A sum of squares for free fermions on a trigonal bipyramid

The c are fermion operators, and n = c†c. There are N particles. Enclose the lowest eigenvalue E₀ of
  H = −(c†₁c₂ + c†₁c₃ + c†₁c₄ − c†₁c₅ + c†₂c₃ + c†₂c₄ − c†₂c₅ + c†₃c₄ + c†₃c₅ + h.c.); N = 3

Bounds are rounded outwards (lower ones down, upper ones up). Unless stated otherwise, percentages come from the rounded numbers as printed.

The aim is to write the energy as a constant plus squares A†A, whose means cannot be negative. H is unchanged by complex conjugation and the site permutation (1 2). Average the ground state over the group that these generate, and write ≃ between operators that then have equal means. Then H ≃ −2c†₁c₂ − 4c†₁c₃ − 4c†₁c₄ + 4c†₁c₅ − 2c†₃c₄ − 2c†₃c₅. Take
  A₁ = 2c₁ + 2c₂ − 2c₃ + 3c₅
    A₁†A₁ = 4n₁ + 4n₂ + 4n₃ + 9n₅ + (4c†₁c₂ − 4c†₁c₃ + 6c†₁c₅ − 4c†₂c₃ + 6c†₂c₅ − 6c†₃c₅ + h.c.) ≃ 8n₁ + 4n₃ + 9n₅ + 8c†₁c₂ − 16c†₁c₃ + 24c†₁c₅ − 12c†₃c₅
  A₂ = 2c†₁ + 2c†₂ − 2c†₃ − 5c†₅
    A₂†A₂ = 37 − 4n₁ − 4n₂ − 4n₃ − 25n₅ − (4c†₁c₂ − 4c†₁c₃ − 10c†₁c₅ − 4c†₂c₃ − 10c†₂c₅ + 10c†₃c₅ + h.c.) ≃ 37 − 8n₁ − 4n₃ − 25n₅ − 8c†₁c₂ + 16c†₁c₃ + 40c†₁c₅ − 20c†₃c₅
  A₃ = c†₁ + c†₂ + c†₃ + c†₄
    A₃†A₃ = 4 − n₁ − n₂ − n₃ − n₄ − (c†₁c₂ + c†₁c₃ + c†₁c₄ + c†₂c₃ + c†₂c₄ + c†₃c₄ + h.c.) ≃ 4 − 2n₁ − n₃ − n₄ − 2c†₁c₂ − 4c†₁c₃ − 4c†₁c₄ − 2c†₃c₄
  (Σn − 3) ≃ −3 + 2n₁ + n₃ + n₄ + n₅, whose mean is 0
Let W = A₁†A₁ + A₂†A₂ + 16A₃†A₃ + 16(Σn − 3), and compare it with the energy term by term:
operator | coefficient in W | in 16H
c†₁c₂ | 8 − 8 + 16·(−2) = −32 | −32
c†₁c₃ | −16 + 16 + 16·(−4) = −64 | −64
c†₁c₄ | 16·(−4) = −64 | −64
c†₁c₅ | 24 + 40 = 64 | 64
c†₃c₄ | 16·(−2) = −32 | −32
c†₃c₅ | −12 − 20 = −32 | −32
n₁ | 8 − 8 + 16·(−2) + 16·2 = 0 | 0
n₃ | 4 − 4 + 16·(−1) + 16 = 0 | 0
n₅ | 9 − 25 + 16 = 0 | 0
n₄ | 16·(−1) + 16 = 0 | 0
1 | 37 + 16·4 + 16·(−3) = 53 | 0
So 16H ≃ W − 53. As ⟨W⟩ ≥ 0, E₀ ≥ −53/16 = −3.3125.

For an upper bound, take the product (unnormalized; a ket lists its sites' occupations, and its own creation operators stand in the order of those sites):
  4|1010⟩ + 4|1001⟩ + 4|0110⟩ + 4|0101⟩ + 5|0011⟩ on sites 1, 2, 3 and 5, with ⟨c†₁c₂⟩ = ⟨c†₃c₅⟩ = 32/89, ⟨c†₁c₃⟩ = ⟨c†₂c₃⟩ = 20/89, ⟨c†₁c₅⟩ = ⟨c†₂c₅⟩ = −20/89
  |1⟩ on site 4
The blocks are created one after another. Between two of them, hopping has mean 0, and densities are independent. This gives −4·(32/89) − 4·(20/89) + 4·(−20/89) = −288/89 from the hopping. So ⟨H⟩ = −288/89 ≤ −3.2359.

Hence −3.3125 ≤ E₀ ≤ −3.2359, a gap of 2.4% of the energy that the trial state gains by hopping (3.236). Numerically (uncertified) E₀ ≈ −3.2491, so the lower bound has 83% of the slack. Of the unrounded lower bound's slack in the ground state, in shares rounded to add up, the squares in turn hold 70%, 9%, 21%.